Building Bazley's bound for ¹Σ⁺, ³Σ⁺ and ³Π in NC¹¹⁺ at R = 0.5 bohr

Two electrons move in the continuum around fixed nuclei: N and C are a distance R apart, where R = 0.5. In atomic units Ĥ = h₁ + h₂ + 1/r₁₂, with h = −∇²/2 − 7/r_N − 6/r_C. Energies omit the nuclear repulsion, 42/0.5 = 84. The point group is C∞v, of whose rotations about the z axis only multiples of 45° are used to sort the states. In each of the sectors ¹Σ⁺ (totally symmetric), ³Σ⁺ and ³Π (transforming like x), the levels are E₀ ≤ E₁ ≤ …, with each multiplet counted once. Which configurations carry the lower bound on E₀?

Bounds are rounded outwards (lower ones down, upper ones up). Gaps and percentages come from the printed numbers.

The states of h below −4.43 are counted by the eigenvalues above 1 of its Birman–Schwinger kernel. Expanding that in 1300 Sturmians, with a bound on the rest, shows that eigenvalue number 30 is at most 0.962, so there are only 29: 9×σ + 6×π + 3×δ + φ. Gaussian orbitals |i⟩ approximate those, and 3×σ + 2×π more, marked °, allow for correlation. Bounds on their residuals prove h ≥ Σ eᵢ|i⟩⟨i| − 4.43(1 − P), where P projects on all 36. These are the main ones used below, with their radius about the centre of charge, their mean inverse distance from each kind of centre (which shows where they sit) and their e:

orbital | √⟨r²⟩ | ⟨1/r_N⟩ | ⟨1/r_C⟩ | e
1σ | 0.308 | 5.97 | 2.99 | −37.846
2σ | 0.378 | 3.42 | 5.44 | −29.113
1π | 0.566 | 2.13 | 1.99 | −15.959
3σ | 0.794 | 1.87 | 1.50 | −13.213
4σ | 0.69 | 2.00 | 2.04 | −11.167
5σ | 0.95 | 1.44 | 1.66 | −10.566
2π | 0.84 | 1.50 | 1.53 | −9.721
3π | 1.2 | 1.09 | 1.05 | −7.799
6σ | 1.5 | 0.97 | 0.85 | −6.767
6π | 2.2 | 0.66 | 0.64 | −4.597
10σ° | 0.91 | 3.15 | 2.42 | −2.931
7π° | 0.89 | 2.46 | 2.65 | −0.882
12σ° | 0.87 | 3.87 | 3.92 | −0.475
8π° | 1.0 | 2.65 | 2.10 | 0.025

Without repulsion a configuration has its bare energy, the sum of its e. A state with an electron outside P is only known to lie above −37.846 − 4.43 = −42.276, a ceiling on every bound from these orbitals. Bazley's projection restores part of the repulsion: by Cauchy–Schwarz, 1/r₁₂ is at least the operator that is (Q r₁₂ Q)⁻¹ on a set Q of configurations and 0 elsewhere, so that replacement lowers every level. A bound is set either by an eigenvalue of the matrix inside Q or by something left outside. Q starts from the lowest configuration. Each later step adds the lowest one outside if that holds the bound down, and otherwise the one that gains most at that step. The first few give a certificate: with their bare energies D on a diagonal and a rounded matrix M ≥ Q r₁₂ Q, completing squares in D + M⁻¹ − x leaves as many negative ones as there are eigenvalues below x. That is done with the exact M⁻¹ and shown rounded, without terms under 0.0005, and rounding M and x can leave it a little below the table's row for the same configurations. The conclusions use each table's last row, and not these short certificates.

¹Σ⁺ has 12·13/2 (σ⊗σ) + 8·9/2 (π⊗π) + 3·4/2 (δ⊗δ) + 1·2/2 (φ⊗φ) = 121 configurations. From above, 256 correlated Gaussians give −72.1241, which leaves 3.5679 to recover from bare (1σ)².

added to Q | its bare energy | bound set by | E₀ ≥ | recovered
(1σ)² | −37.846 − 37.846 = −75.692 | Q's matrix | −72.954 | 76.7%
(2σ)² | −29.113 − 29.113 = −58.226 | Q's matrix | −72.830 | 80.2%
1σ 3σ | −37.846 − 13.213 = −51.059 | Q's matrix | −72.763 | 82.1%
1σ 2σ | −37.846 − 29.113 = −66.959 | Q's matrix | −72.706 | 83.7%
1σ 10σ° | −37.846 − 2.931 = −40.777 | Q's matrix | −72.666 | 84.8%
1σ 6σ | −37.846 − 6.767 = −44.613 | Q's matrix | −72.620 | 86.1%
1σ 12σ° | −37.846 − 0.475 = −38.321 | Q's matrix | −72.606 | 86.5%
all 121 |  | Q's matrix | −72.386 | 92.7%

For the first three, with x = −72.771:

rows of M | rows of M⁻¹, to four decimals | diagonal of D + M⁻¹ − x
0.366  −0.090  −0.085 | 2.9460  0.5805  0.3057 | 0.0250
−0.090  0.442  0.028 | 0.5805  2.3821  −0.0227 | 16.9271
−0.085  0.028  0.766 | 0.3057  −0.0227  1.3402 | 23.0522

The quadratic form is about 23.052(v₃ + 0.013v₁ − 0.001v₂)² + 16.927(v₂ + 0.034v₁)² + 0.0010v₁². Outside Q nothing is below 1σ 2σ at −66.959, so E₀ ≥ −72.771, against the table's −72.763.

³Σ⁺ has 12·11/2 (σ⊗σ) + 8·7/2 (π⊗π) + 3·2/2 (δ⊗δ) = 97 configurations. From above, 256 correlated Gaussians give −64.9730, which leaves 1.9860 to recover from bare 1σ 2σ.

added to Q | its bare energy | bound set by | E₀ ≥ | recovered
1σ 2σ | −37.846 − 29.113 = −66.959 | Q's matrix | −65.182 | 89.5%
2σ 3σ | −29.113 − 13.213 = −42.326 | Q's matrix | −65.159 | 90.6%
2σ 4σ | −29.113 − 11.167 = −40.280 | Q's matrix | −65.139 | 91.6%
2σ 10σ° | −29.113 − 2.931 = −32.044 | Q's matrix | −65.119 | 92.6%
2σ 6σ | −29.113 − 6.767 = −35.880 | Q's matrix | −65.104 | 93.4%
1σ 5σ | −37.846 − 10.566 = −48.412 | Q's matrix | −65.092 | 94.0%
1σ 12σ° | −37.846 − 0.475 = −38.321 | Q's matrix | −65.080 | 94.6%
all 97 |  | Q's matrix | −65.011 | 98.1%

For the first three, with x = −65.144:

rows of M | rows of M⁻¹, to four decimals | diagonal of D + M⁻¹ − x
0.564  −0.080  −0.071 | 1.8180  0.1679  0.1679 | 0.0030
−0.080  0.853  0.013 | 0.1679  1.1882  −0.0047 | 24.0062
−0.071  0.013  0.756 | 0.1679  −0.0047  1.3386 | 26.2026

The quadratic form is about 26.203(v₃ + 0.006v₁)² + 24.006(v₂ + 0.007v₁)² + 0.0008v₁². Outside Q nothing is below 1σ 3σ at −51.059, so E₀ ≥ −65.144, against the table's −65.139.

³Π has 12·8 (σ⊗π) + 8·3 (π⊗δ) + 3·1 (δ⊗φ) = 123 configurations. From above, 256 correlated Gaussians give −51.9530, which leaves 1.8520 to recover from bare 1σ 1π.

added to Q | its bare energy | bound set by | E₀ ≥ | recovered
1σ 1π | −37.846 − 15.959 = −53.805 | Q's matrix | −52.199 | 86.7%
1σ 3π | −37.846 − 7.799 = −45.645 | Q's matrix | −52.158 | 88.9%
1σ 8π° | −37.846 + 0.025 = −37.821 | Q's matrix | −52.138 | 90.0%
1σ 6π | −37.846 − 4.597 = −42.443 | Q's matrix | −52.111 | 91.5%
1π 3σ | −15.959 − 13.213 = −29.172 | Q's matrix | −52.093 | 92.4%
2σ 2π | −29.113 − 9.721 = −38.834 | Q's matrix | −52.079 | 93.2%
2σ 7π° | −29.113 − 0.882 = −29.995 | Q's matrix | −52.072 | 93.6%
all 123 |  | Q's matrix | −52.002 | 97.4%

For the first three, with x = −52.141:

rows of M | rows of M⁻¹, to four decimals | diagonal of D + M⁻¹ − x
0.623  −0.145  −0.060 | 1.6741  0.2255  0.1707 | 0.0101
−0.145  1.203  −0.167 | 0.2255  0.8861  0.1996 | 7.3821
−0.060  −0.167  0.809 | 0.1707  0.1996  1.2900 | 15.6100

The quadratic form is about 15.610(v₃ + 0.011v₁ + 0.013v₂)² + 7.380(v₂ + 0.030v₁)² + 0.0014v₁². Outside Q nothing is below 1σ 2π at −47.567, so E₀ ≥ −52.141, against the table's −52.138.

Taking out of the full Q every configuration with an orbital of one symmetry lowers the bounds by:

orbitals | ¹Σ⁺ | ³Σ⁺ | ³Π
σ | 3.306 (to bare (1σ)²) | 1.948 (to bare 1σ 2σ) | 1.803 (to bare 1σ 1π)
π | 0.082 | 0.011 | 1.803 (to bare 1σ 1π)
δ | under 0.001 | under 0.001 | 0.009
φ | under 0.001 | unused | under 0.001

The full bounds took 24 s. In the vector that attains each (uncertified), the slack comes from the projected repulsion and from replacing h by e. Those two parts reach from the unrounded bound up to that vector's own true energy, and so need not add up to the gap to the Gaussians' upper bound. That gap is also given relative to the ionization energy (the ion's ground energy, from a separate trial function, less this level's upper bound: −37.840 + 72.124 = 34.284 for ¹Σ⁺, −37.840 + 64.973 = 27.133 for ³Σ⁺, −37.840 + 51.953 = 14.113 for ³Π).

sector | leading weights | true − projected repulsion | ⟨h₁ + h₂⟩ − bare | gap
¹Σ⁺ | (1σ)² 0.991, 1σ 2σ 0.0055, (2σ)² 0.0017 | 3.4549 − 3.1922 = 0.2627 | 0.0162 | 0.2619 (0.76%)
³Σ⁺ | 1σ 2σ 0.999, 1σ 5σ 0.00010 | 1.9630 − 1.9355 = 0.0275 | 0.0118 | 0.0380 (0.14%)
³Π | 1σ 1π 0.997, 1σ 3π 0.0016, 1σ 2π 0.00037 | 1.8142 − 1.7713 = 0.0429 | 0.0107 | 0.0490 (0.35%)